A Landau-level droplet of 20 bosons at L = 12 with V₀, V₂ and V₄ repulsion: bounds from pair numbers

20 bosons in the plane are restricted to one Landau level, with orbitals of angular momentum 0, 1, 2, … and total angular momentum L = 12, which leaves 77 states. A pair of relative angular momentum m (even) has the energy V_m = 1 at m = 0, 0.5 at m = 2, 0.25 at m = 4 and 0 beyond. Bound the least interaction energy E.

After allowing for any numerical error, bounds are rounded outwards (lower ones down, upper ones up).

The energy is Σ V_m n_m, where n_m ≥ 0 is the mean number of pairs with that m, so conditions on the n_m bound it from below. The m of the 190 pairs sum to 20/2 times the part of L that isn't in the centre of mass, so Σ m n_m ≤ 20·12/2 = 120, a mean m ≤ 12/19. The optimum, on the convex hull of V_m, is n₀ = 130 and n₂ = 60, with V₀ = 1 and V₂ = 0.5, so E ≥ 130·1 + 60·0.5 → 160.00.

The guiding-centre structure factor at wave number √x is a mean square. Averaged over directions, that says S(x) = 10 exp(x/2) + Σ n_m L_m(x) ≥ 0, with Laguerre's L_m. That optimum satisfies this at all 19 points tried, so nothing is gained.

From above, the best single configuration, in the orbitals 0¹⁶ 3⁴ (exponents are occupations), has n₀, n₂, …, n₁₂ ≈ 137.88, 49.13, 1.13, 1.88, 0, 0, 0 and, from all its unrounded n_m, E ≤ 162.72. Diagonalization gives 130.00, 60.00, 0, 0, 0, 0, 0 and E ≤ 160.01. So the pair bound is already sharp, to within 10⁻⁶ before rounding.

For L = 9 to 14, the best of these methods, rerun at each L, put E in [167.50, 167.51], [165.00, 165.01], [162.50, 162.51], [160.00, 160.01], [157.50, 157.51], [155.00, 155.01]. So it falls strictly on reaching L = 10, 11, 12, 13 and 14, where the lowest state can't be a centre-of-mass excitation.